A moment bootstrap for the Hubbard model on the three-leg ladder at n = 1

Spin-½ electrons move on an infinite one-dimensional lattice with sites A, B and C in each cell. Each cell's bonds, with the far end's cell offset in brackets, are of three types:
  α (legs): A–A(1), C–C(1)
  β (legs): B–B(1)
  γ (rungs): A–B, B–C
Coordination numbers are 3 for A and C, and 4 for B.

  H = −Σ_bonds t T_ij + Σ_sites (U/2) q_i²,

with T_ij = Σ_σ (c†_iσ c_jσ + h.c.) and q_i = n_i − 1. Here t = 1 and U = 4. There is n = 1 electron per site, and e is the ground-state energy per site. Which families of operators raise the lower bound on e most?

Bounds on e are rounded outwards (lower ones down, upper ones up). Gaps and percentages come from the rounded bounds.

For any operators O_a, the matrix ⟨O_a† O_b⟩ is positive semidefinite. The expectation values (moments) of a ground state averaged over the symmetries of H, particle–hole included, obey this. So the least energy of all symmetric moments that do, and that have the given density, is a lower bound, which a sum of squares certifies. Sites are named by position, so B1 is site B of cell 1. The equations of motion
  [c↑(A1), H] = −[c↑(A0) + c↑(B1) + c↑(A2)] + 4(n↓(A1) − ½) c↑(A1),
  [c↑(B1), H] = −[c↑(B0) + c↑(A1) + c↑(C1) + c↑(B2)] + 4(n↓(B1) − ½) c↑(B1)
suggest which O to try.

Positive density matrices on single bonds, kept throughout, give e ≥ −2.4802. At that optimum the amplitudes g = ⟨c†_i↑ c_j↑⟩ around site B have Σg² = 4 × 0.4789² ≈ 0.917, above Pauli's limit ⟨n↑⟩(1 − ⟨n↑⟩) = 0.500 × 0.500 ≈ 0.250. Operators are taken from windows: those of radius 0 to 3, counted in bonds, around the site B0 hold 1, 5, 11 and 17 sites. Taking as O every c_i and c†_i in the largest window gives −1.3936. That optimum has Σg² = 2 × 0.209² + 2 × 0.207² ≈ 0.173. The site is empty, spin up, spin down or doubly occupied with probabilities 0.023, 0.477, 0.477 and 0.023, for which Cauchy–Schwarz allows 0.477(√0.023 + √0.023)² ≈ 0.044, so no state has these moments. Adding b_iσ = (2n_i,−σ − 1)c_iσ gives −0.9128. With windows of radius 0, 1, 2 and 3 this bound is −2.4802, −1.5963, −0.9322 and −0.9128.

Upper bounds come from trial states. Uncorrelated sites, filled at random so as to minimize just the on-site terms, have energy 0. A Hartree–Fock state in a doubled cell (local spins up to 0.37, hardly any net spin) gives e ≤ −0.6873. Matrix-product states of bond dimension 16, 40 and 100 give e ≤ −0.6724, −0.7327 and −0.7511. A gap is the distance from a lower bound to −0.7511, relative to the energy 0.7511 gained over the uncorrelated sites.

Each round now tries every remaining family and keeps the best. One-site operators fill the window of radius 3, and the others that of radius 2, which has 14 bonds. Here a pair i, j is a bond; a triple i, j, k is any three connected sites; l is two bonds from i; S is the spin. Adjoints and all spin components are included. The 4-site ρ is the density matrix of the sites A0 B0 A1 B1. A ground state also has ⟨[H, O]⟩ = 0, which is tried for number-conserving O of low degree whose equation needs no new moments. Trials above a size limit were skipped. Each entry is the rise of the rounded lower bound, in percent of the distance 0.1617 from −0.9128 to the upper bound, and 0 stands for anything under 0.05.
family | new moments at first | round 1 | round 2 | round 3 | round 4 | round 5 | round 6
{n_i, n_i², S_i, c†_i c_j} | 159 | 0 | 0 | 0 | 0 | 0 | 0
{c_i c_i, c_i c_j} | 60 | 0 | 0 | 0 | 0 | 0.2 | 0
q_i c_j | 91 | 5.9 | 0.7 | 0.6 | 0.7 | 1.4 | kept
S_i c_j | 117 | 35.9 | kept | kept | kept | kept | kept
c†_i c_j c_j | 89 | 1.1 | 0.3 | 0.4 | 0.7 | kept | kept
S_i S_j | 54 | 0 | 0 | 0 | 0 | 0 | 0
q_i q_j | 24 | 0 | 0 | 0 | 0 | 0 | 0
S_i b_j | 117 | 12.4 | 6.0 | kept | kept | kept | kept
q_i q_j c_k | 641 | 0 | 0 | 0 | 0.1 | not tried | not tried
c_i c_l | 90 | 0 | 0 | 0 | 0 | 0 | 0
4-site ρ | 260 | 0 | 1.9 | 2.1 | kept | kept | kept
⟨[H, O]⟩ = 0 | 0 | 0.1 | 0 | 0.2 | 0.2 | 0.4 | 2.6
Once q_i c_j is in, the gain from ⟨[H, O]⟩ = 0 grows from 0.4% to 2.6%. Once S_i c_j is in, the gain from 4-site ρ grows from 0% to 1.9%. Most of what q_i c_j offered in round 1 is also supplied by S_i c_j.

In the ladder each row adds to those above it. The last columns are some uncertified means at one optimum. Sums and limits use their unrounded values.
added | moments | largest matrix | seconds for this solve alone | lower bound | gap | q_i² on A and C | T_ij on α | T_ij on β | T_ij on γ | S_i·S_j on γ | Σg² | its Cauchy–Schwarz limit
bonds only | 20 | 4 | <0.1 | −2.4802 | 230% | 0.356 | 1.916 | 1.916 | 1.916 | −0.483 | 0.917 | 0.229
c_i | 27 | 17 | <0.1 | −1.3936 | 86% | 0.072 | 1.033 | 0.837 | 0.828 | −0.696 | 0.173 | 0.044
b_i | 48 | 34 | <0.1 | −0.9128 | 22% | 0.192 | 0.886 | 0.711 | 0.705 | −0.387 | 0.125 | 0.156
S_i c_j | 165 | 62 | 0.1 | −0.8547 | 14% | 0.220 | 0.913 | 0.787 | 0.658 | −0.180 | 0.132 | 0.184
S_i b_j | 362 | 90 | 0.4 | −0.8450 | 13% | 0.230 | 0.908 | 0.771 | 0.683 | −0.182 | 0.132 | 0.187
4-site ρ | 587 | 90 | 0.6 | −0.8416 | 12% | 0.232 | 0.912 | 0.774 | 0.678 | −0.173 | 0.132 | 0.188
c†_i c_j c_j | 749 | 118 | 0.9 | −0.8404 | 12% | 0.233 | 0.913 | 0.773 | 0.677 | −0.172 | 0.132 | 0.188
q_i c_j | 946 | 146 | 1 | −0.8382 | 12% | 0.233 | 0.912 | 0.771 | 0.675 | −0.173 | 0.131 | 0.187
⟨[H, O]⟩ = 0 | 946 | 146 | 1 | −0.8340 | 11% | 0.241 | 0.931 | 0.775 | 0.669 | −0.174 | 0.131 | 0.190
all the others at once | 2379 | 230 | 17 | −0.8335 | 11% | 0.241 | 0.932 | 0.775 | 0.668 | −0.171 | 0.131 | 0.191
A spin with four neighbours has Σ_j S_i·S_j ≥ −1.5. In the row 'b_i', site B holds a spin with probability 0.806, which allows −1.209, yet the sum is −1.544. The later rows respect this to 0.01 at that site.

From the bound −0.8340 after round 6, leaving out c_i costs 0.1637; b_i costs 0.1261; S_i c_j costs 0.0407; S_i b_j costs 0.0066; c†_i c_j c_j costs 0.0061; q_i c_j costs 0.0058; 4-site ρ costs 0.0046; ⟨[H, O]⟩ = 0 costs 0.0042.

The gap 0.0824 of the best bound splits among the terms of H by the difference of their uncertified means:
term | coefficient per site | mean in the bound | in the best trial state | part of the gap
q_i² on A and C | 4/3 | 0.241 | 0.220 | −0.028
q_i² on B | 2/3 | 0.256 | 0.234 | −0.015
T_ij on α bonds | −2/3 | 0.932 | 0.810 | 0.081
T_ij on β bonds | −1/3 | 0.775 | 0.656 | 0.040
T_ij on γ bonds | −2/3 | 0.668 | 0.662 | 0.004

Result: −0.8335 ≤ e ≤ −0.7511, a gap of 11%. The best mean-field energy found, −0.6873, is too high by 0.0638 to 0.1462.